20 bosons on Haldane's sphere at 2l = 9 with softened Coulomb repulsion

N = 20 bosons share the 10 orbitals of one Landau level on a sphere, a finite shell with l = 9/2. That is one flux quantum above the value 2l = (1/2) N − 2 of the Read–Rezayi ν = 2 state. With n_m the number of pairs of angular momentum 2l − m (m even), and Haldane's pseudopotentials V_m as coefficients,
H = 0.2934 n₀ + 0.2461 n₂ + 0.2208 n₄ + 0.2069 n₆ + 0.2001 n₈.
These are the rounded values for 1/√(r² + 9) (in units of e²/εℓ) in the n = 0 Landau level, with r the chord in magnetic lengths ℓ and radius √(9/2). There is no neutralizing background. Bound the ground-state energy E.

Bounds are rounded outwards (lower ones down, upper ones up), and the certificate's constant down. Gaps come from the printed numbers, and the shares of the excess are rounded to sum to 100%.

The 5 numbers n_m ≥ 0 sum to 190. Spread evenly over the pair states they give 47.478, the mean energy of all 1.0×10⁷ states. The occupations 5 0 0 0 0 11 0 0 0 4 of the L_z orbitals give E ≤ 46.141. An unrestricted condensate (0.1 s) gives E ≤ 46.367. The best vector in 184,717 occupation states (26 s) gives E ≤ 45.761. Gaps to the best upper bound are given as shares of the 1.717 gained below that mean.

Minimizing ⟨H⟩ over mean n_m, under conditions that every state obeys, bounds E from below. The rank-k density multipole has the square G_k = 20 + 2 Σ R_k(m) n_m ≥ 0, where the 6j symbol in R_k(m) = 10(−1)^m{9/2 9/2 9−m; 9/2 9/2 k} makes it a polynomial in x = (9 − m)(10 − m)/49.5 − 1: R₁ = x, R₂ = (99 x² + 2 x − 33)/64.
With G₁ alone, the minimum 45.075 has n₂ ≈ 123.46 and n₄ = 865/13, where R₁ ≈ 0.131, −0.394 and G₁ = 0. Dually, with rounded multipliers, every V_m ≥ 0.2397 + 0.0482 R₁, and Σ R_k n_m ≥ −10, so E ≥ 190·0.2397 − 10·0.0482 ≥ 45.061.
With G₁ and G₂ alone, the minimum 45.658 has n₀ ≈ 20.35, n₂ ≈ 124.80 and n₈ ≈ 44.85, where R₂ ≈ 0.545, −0.485, 0.879 and G₁ = G₂ = 0. Dually, again with rounded multipliers, every V_m ≥ 0.2436 + 0.0543 R₁ + 0.0097 R₂, so E ≥ 190·0.2436 − 10·0.0640 ≥ 45.644.
With G₁, …, G₃ alone, the minimum 45.720 has n₀ ≈ 29.83, n₂ ≈ 96.98, n₄ = 2 and n₆ ≈ 61.19, where R₃ ≈ 0.294, −0.261, 0.451, 0.092 and G₁ = G₂ = G₃ = 0.
Each row gives the bound, and the multipole that its minimum violates most, both from unrounded n_m.
conditions | E ≥ | gap | worst multipole | time
G_k, k ≤ 1 | 45.075 | 40% | G₂ = −138 | <1 ms
G_k, k ≤ 2 | 45.658 | 6.0% | G₃ = −101 | <1 ms
G_k, k ≤ 3 | 45.720 | 2.4% | all ≥ 0 | <1 ms
Onsager's choice, subtracting the potential's own multipole expansion, gives 45.712 (gap 2.9%).

A rounded certificate for the full linear program subtracts
0.02677 G₁ + 0.00475 G₂ + 0.00067 G₃
from H, leaving the constant −0.643800 and pair energies ≥ 0.244019. So E ≥ 190·0.244019 − 0.643800 ≥ 45.719. The best trial state's excess of 0.042 over that sits, by unrounded values, in G₂ (45%), G₃ (34%), G₁ (16%) and n₈ (3%), with the other 2% in smaller terms. The unrounded certificate, which isn't printed, proves the stronger 45.720.

In all, 45.720 ≤ E ≤ 45.761, with the lower bound from the unrounded certificate.

The mean n_m at each optimum, and the structure factor from all the unrounded n_m (uncertified):
m | x | spread evenly | linear program | best trial
0 | 0.82 | 65.64 | 29.83 | 34.56
2 | 0.13 | 51.82 | 96.98 | 78.07
4 | −0.39 | 38.00 | 2.00 | 33.74
6 | −0.76 | 24.18 | 61.19 | 33.45
8 | −0.96 | 10.36 | 0 | 10.18
G_k/20 for k = 1, …, 9, linear program: 0, 0, 0, 1.40, 8.06, 2.71, 0.52, 4.25, 2.82.
Best trial: 0.01, 0.19, 1.04, 2.64, 4.34, 3.22, 2.57, 3.14, 2.97.

Adding ⟨H⟩ ≤ 45.761 and extremizing each quantity proves that every ground state has 29.83 ≤ ⟨n₀⟩ ≤ 39.29, 54.01 ≤ ⟨n₂⟩ ≤ 97.14, ⟨G₅⟩ ≤ 163.55 and G₁ ≤ 1.50. As L(L + 1) = 24.75 G₁, its angular momentum is L ≤ 5, out of a possible 90.